Error bounds on the quadrupole moment Θ_xx of H₂NP

H₂NP is planar (yz), with N–P in that order along the twofold axis z. It has N–H = 1.02 Å, N–P = 1.65 Å and ∠HNP = 124°. Ĥ is the Coulomb Hamiltonian of 10 electrons (14 more are frozen) in 9 orbitals: 6a₁² 2b₂² 7a₁² 2b₁² 3b₂² of Hartree–Fock (RHF) in cc-pVDZ, and the span of their 4 most occupied MP2 natural virtuals. Its rounded integrals define a finite-basis problem, not the continuum one. Energies are in mEh, with totals counted from E(RHF) = −396.298 Eh. The Fock levels are 6a₁ −772 (45% on P), 2b₂ −690 (58% on N), 7a₁ −494 (73% on P), 2b₁ −461 (84% on N), 3b₂ −271 (96% on P), 3b₁ 203 (80% on P), 8a₁ 490 (64% on P), 4b₂ 597 and 5b₂ 801. Percentages are uncertified weights of orbitals on sets of like atoms and, below, of vectors in excitations i → a of the RHF determinant (only the largest are listed).

ψ is the lowest of 1408 ¹A₁ states (in C₂v), and A is the quadrupole moment Θ_xx, ½Σq(3x² − r²) over all charges q, about the centre of nuclear charge (in ea₀²). Operators are projected on these states. Enclose ⟨A⟩ in ψ from the means E, a and standard deviations σ, Δ of Ĥ, A in trial states φ: Ritz vectors in the Hartree–Fock determinant's Krylov spaces. A sharp floor under the second level may be used. Bounds are rounded outwards. Widths are taken from the printed bounds; other table entries, intermediate steps and diagnostics use unrounded values.

As an exception, ratios quoted in the text come from the printed numbers. Bounds on sin θ and the margin after ± are rounded up, and the worst-case cos θ down.

The one-electron matrix of A has the rounded eigenvalues −1.56, 0.56, 1.05, 1.11, 2.03, 2.32, 3.07, 3.16, 5.97, and the nuclei and frozen electrons add −19.78. Filling the unrounded ones from either end with 5 pairs gives A₋ = −13.4 ≤ A ≤ A₊ = 13.4. Shell by shell, RHF gives −19.777 (nuclei and frozen electrons) + 2×1.917 (6a₁) + 2×3.422 (2b₂) + 2×2.294 (7a₁) + 2×0.044 (2b₁) + 2×2.362 (3b₂) ≈ 0.30. The determinant's Δ² = 2×1.89² (2b₂ → 4b₂) + 2×1.27² (2b₁ → 3b₁) + 2×1.05² (7a₁ → 8a₁) + 2×1.02² (3b₂ → 5b₂) + 2×0.691² (6a₁ → 8a₁) + 2×0.540² (2b₂ → 5b₂) + … ≈ 4.03², and its σ² = 375² is 10% 2b₂ 2b₁ → 3b₁ 5b₂, 9.8% 7a₁ 2b₁ → 3b₁ 8a₁ and 8.6% 6a₁ 2b₁ → 3b₁ 8a₁. The second ¹A₁ level (53% 2b₁ → 3b₁), rounded down, is β = 307. A verified Cholesky factorization of Ĥ − β plus a rank-one term proves that only ψ lies below it (this step needs the whole matrix, and is not timed below).

Write ψ = φ cos θ + χ sin θ, with χ ⊥ φ. Any admixture of levels above β adds to the spread of φ's energy, so (Temple, Eckart) tan θ ≤ σ/(β − E), which for Krylov 2 is 138.3/(307 + 68.8): at worst, sin θ = 0.346 and cos θ = 0.9382. If B ⪰ 0 has mean b in φ, Cauchy–Schwarz gives ⟨B⟩ ≥ ⟨ψ|B|φ⟩²/b ≥ (b cos θ − Δ sin θ)²/b for a positive bracket (Weinhold). Here a = 0.28 and Δ = 3.880. For B = A + 13.4 the bracket is 13.68×0.9382 − 3.880×0.346 = 11.49, so ⟨A⟩ ≥ −13.4 + 11.49²/13.68 ≈ −3.8. For B = 13.4 − A the bracket is 13.12×0.9382 − 3.880×0.346 = 10.97, so ⟨A⟩ ≤ 13.4 − 10.97²/13.12 ≈ 4.3. Without Δ, the bound a ± (A₊ − A₋) sin θ = 0.28 ± 9.26 is 2.3 times as wide.

The same steps for each trial state, with the milliseconds taken to find it, give:
φ | dimension | ms | E | σ | a | Δ | sin θ ≤ | lower | upper
RHF | 1 | <0.1 | 0.0 | 375 | 0.30 | 4.03 | 0.775 | −11.2 | 11.4
Krylov 2 | 2 | 4 | −68.8 | 138 | 0.28 | 3.88 | 0.346 | −3.8 | 4.3
Krylov 4 | 4 | 9 | −77.7 | 47.3 | 0.15 | 3.84 | 0.122 | −1.0 | 1.3
Krylov 6 | 6 | 13 | −78.7 | 22.6 | 0.04 | 3.83 | 0.0584 | −0.45 | 0.54
Krylov 8 | 8 | 18 | −79.0 | 10.0 | −0.02 | 3.83 | 0.0260 | −0.23 | 0.19
Krylov 12 | 12 | 27 | −79.1 | 0.985 | −0.046 | 3.83 | 0.00256 | −0.066 | −0.026
Krylov 16 | 16 | 36 | −79.1 | 0.114 | −0.0474 | 3.83 | 0.000295 | −0.0497 | −0.0451
Krylov 24 | 24 | 54 | −79.1 | 0.00287 | −0.04760 | 3.83 | 7.44×10⁻⁶ | −0.04766 | −0.04753

The RHF value, 0.300039, is first excluded by Krylov 8, and Krylov 24 proves that correlation in this space lowers ⟨A⟩ by 0.34756 to 0.34770 ea₀². ⟨A⟩ is negative, as Krylov 12 is the first to prove; RHF has it wrong. The width at Krylov 24 is 0.037% of 0.348, the distance from RHF's 0.300 to the uncertified true −0.048.

Diagonalization (uncertified) gives E₀ = −79.11 and ⟨A⟩ = −0.047596, and locates the slack. For some of the trial states, the table compares the bound on sin θ that an exact E₀ would allow with the true value, and then shows what the error χ is made of and how much it changes ⟨A⟩:
φ | E − E₀ | Eckart's √((E − E₀)/(β − E₀)) | true sin θ | χ | unsigned cosine of χ and (A − a)φ | linear term, sin 2θ ⟨χ, Aφ⟩ | ⟨A⟩ − a
Krylov 2 | 10 | 0.17 | 0.10 | 50% doubles | 0.42 | −0.33 | −0.33
Krylov 4 | 1.4 | 0.062 | 0.049 | 69% singles | 0.53 | −0.20 | −0.20
Krylov 6 | 0.36 | 0.031 | 0.026 | 85% singles | 0.47 | −0.092 | −0.092
Krylov 8 | 0.066 | 0.014 | 0.0098 | 74% singles | 0.34 | −0.026 | −0.026
Krylov 12 | 0.00049 | 0.0012 | 0.00068 | 55% doubles | 0.32 | −0.0017 | −0.0017

At Krylov 4, the bound on sin θ is 2.5 times the truth: it allows for an error only 386 above E₀, while the root-mean-square excitation is 961.

With Krylov 24's sin θ ≤ 7.44×10⁻⁶, other observables are bounded too:
observable | range | RHF | a | Δ | lower | upper
dipole moment μ_z, Σqz over all charges q, about the centre of nuclear charge (in D) | [−38.2, 30.7] | −2.4279 | −2.74812 | 6.09 | −2.74822 | −2.74803
occupation of 3b₁, the number of electrons in that orbital | [0, 2] | 0 | 0.0482646 | 0.277 | 0.0482605 | 0.0482688

Varying N–P, with new orbitals, Krylov 24 gives:
N–P | β − E | σ | sin θ ≤ | range | a | Δ | lower | upper
1.65 Å | 386 | 0.00287 | 7.44×10⁻⁶ | [−13.4, 13.4] | −0.04760 | 3.83 | −0.04766 | −0.04753
1.90 Å | 317 | 0.00385 | 1.22×10⁻⁵ | [−14.7, 13.8] | −0.49994 | 4.18 | −0.50004 | −0.49983
2.20 Å | 247 | 0.00843 | 3.41×10⁻⁵ | [−16.3, 15] | −0.84364 | 4.61 | −0.84396 | −0.84332

So ⟨A⟩ falls at each step from 1.65 Å to 2.20 Å.